Bosons with pair hopping on the hyperkagome lattice at filling 1/2

Each site of the infinite hyperkagome lattice (corner-sharing triangles in three dimensions) holds any number of bosons, n = b†b. A site has 4 neighbours.
H = −Σ_⟨ij⟩ K_ij + Σ u_i, with K_ij = b_i†b_j + b_i†²b_j² + h.c. and u = 8n(n − 1).
Bound e, the lowest energy per site at mean density ⟨n⟩ = 1/2.

Bounds and percentage ranges are rounded outwards (lower ends down, upper ends up). Gaps and other percentages come from the printed numbers.

Anderson's bound writes H as a sum of overlapping cluster Hamiltonians h, each at least its lowest level. A chemical potential handles the density: replacing u by v = u + n shifts e by 0.5. Each h conserves N = Σ n, so small N can be diagonalized (levels at or near the minimum are rounded down, to certified floors). For the tail of large N, h is bounded by a sum of one-site floors, since K_ij ≤ κ_i + κ_j with κ = n².
A bond has h = −K₁₂ + ¼(v₁ + v₂). On |1, 1⟩, |2, 0⟩ (symmetrized) it is [1/2, −2; −2, 5/2]. For N = 0…2 the lowest levels are 0, −0.7501, −0.736. For whole n the floor is n² − 1.75n ≥ n − 1.75 on each end, so h ≥ N − 3.5, which is at least −0.5 from N = 3 on. So e ≥ −0.5 + 2 × (−0.7501) ≥ −2.001.

For the star of bonds around a site, let h be 0.52u + 0.99n at the centre, plus the mean of 0.48u + 0.94n − 2K over its 4 neighbours. For N = 0…7 the lowest levels are 0, −0.456, −0.6481, −0.648, −0.437, 0.093, 1.04, 2.27. For whole n the floor is 2.16n² − 3.17n ≥ 0.7n − 1.71 on the centre and 0.46n² − 0.725n ≥ 0.7n − 1.01 on each of 4 tips, so h ≥ 0.7N − 5.75, which is at least −0.15 from N = 8 on. The stars add up to H with u replaced by u + 1.93n, so e ≥ −0.965 − 0.6481 ≥ −1.614.

Trial states bound e from above. The best Gutzwiller product of one-site states that was found has probabilities P(0), P(1), … ≈ 0.535, 0.432, 0.031, 0.002, <0.001, … with |⟨b⟩| = 0.66. From its unrounded amplitudes, on-site energy 0.602 and hopping −2.008 give e ≤ −1.406. Products of clusters of 2 sites, holding 1/4 of the bonds, give −1.416. Those of 3 sites, holding 1/2 of the bonds, give −1.434.

In the table, a cluster's bonds first have equal weights within a class, each with its share of its ends. Then each u, n and bond gets its own weight. The chemical potential is optimized for every entry. Sectors up to the listed N are certified one by one, on symmetric states, which hold the lowest level by Perron–Frobenius. A double star is a bond and every bond that touches it. A star's rim is the bonds among its tips. 'With all neighbours' adds every adjacent site, and all bonds among them. Gaps from the reweighted bounds to −1.434 are relative to T = 1.98, the size of the hopping energy in the cluster product.
clusters | sites | N ≤ | states in the largest sector | e ≥ (equal) | e ≥ (reweighted) | gap | seconds
bonds | 2 | 24 | 13 | −2.001 | −2.001 | 29% | 0.06
triangles | 3 | 5 | 5 | −1.708 | −1.708 | 14% | 0.04
stars | 5 | 8 | 53 | −1.614 | −1.614 | 9.1% | 0.09
stars with their rims | 5 | 8 | 92 | −1.626 | −1.613 | 9.0% | 0.2
double stars | 7 | 12 | 3322 | −1.579 | −1.573 | 7.0% | 1
bonds with all neighbours | 7 | 12 | 3322 | −1.595 | −1.573 | 7.0% | 1
triangles with all neighbours | 9 | 16 | 26598 | −1.579 | −1.549 | 5.8% | 14

Once averaged over the lattice's symmetries, a state has the same ⟨n⟩, ⟨u⟩ and ⟨K⟩ throughout each class, and reweighting exploits that. The optimum of the equally weighted triangles with all neighbours has these uncertified averages:
part | averages | its best share of the class's u or K
α: 3 sites of degree 4 | ⟨n⟩ = 0.48, ⟨u⟩ = 0.417 | 0.75
β: 6 sites of degree 2 | ⟨n⟩ = 0.52, ⟨u⟩ = 0.416 | 0.25
3 bonds α–α | ⟨K⟩ = 0.92 | 0.47
6 bonds α–β | ⟨K⟩ = 1.00 | 0.53
3 bonds β–β | ⟨K⟩ = 1.07 | <0.01
After reweighting, ⟨u⟩ = 0.460 on sites and ⟨K⟩ = 1.00 to 1.01 on bonds. Leaving the weights of n, of u or of the bonds unoptimized gives −1.563, −1.572 or −1.577. With all weights free, also making equivalent sites agree on every P(n) up to n = 4 adds nothing visible. At the reweighted optimum (−1.549) the 9-site cluster has N = 4 and 5 with weights 0.50 and 0.50, and P(n) ≈ 0.528, 0.445, 0.026, 0.001, <0.001, … on a site of degree 4, against 0.532, 0.437, 0.029, 0.002, <0.001, … in the cluster product. Thus −1.549 ≤ e ≤ −1.434, and the Gutzwiller bound is too high by 1.4% to 7.3% of T.

With the hopping scaled by s, using reweighted double stars:
s | e ≥ | Gutzwiller e ≤ | its largest |⟨b⟩|
1/4 | −0.319 | −0.267 | 0.53
1/2 | −0.683 | −0.577 | 0.57
3/4 | −1.099 | −0.950 | 0.62
5/4 | −2.108 | −1.953 | 0.69
As e is concave in s, the true hopping energy at s = 1 is at least (−2.108 + 1.434)/0.25 = −2.696 and at most (−1.434 + 0.683)/0.5 = −1.502.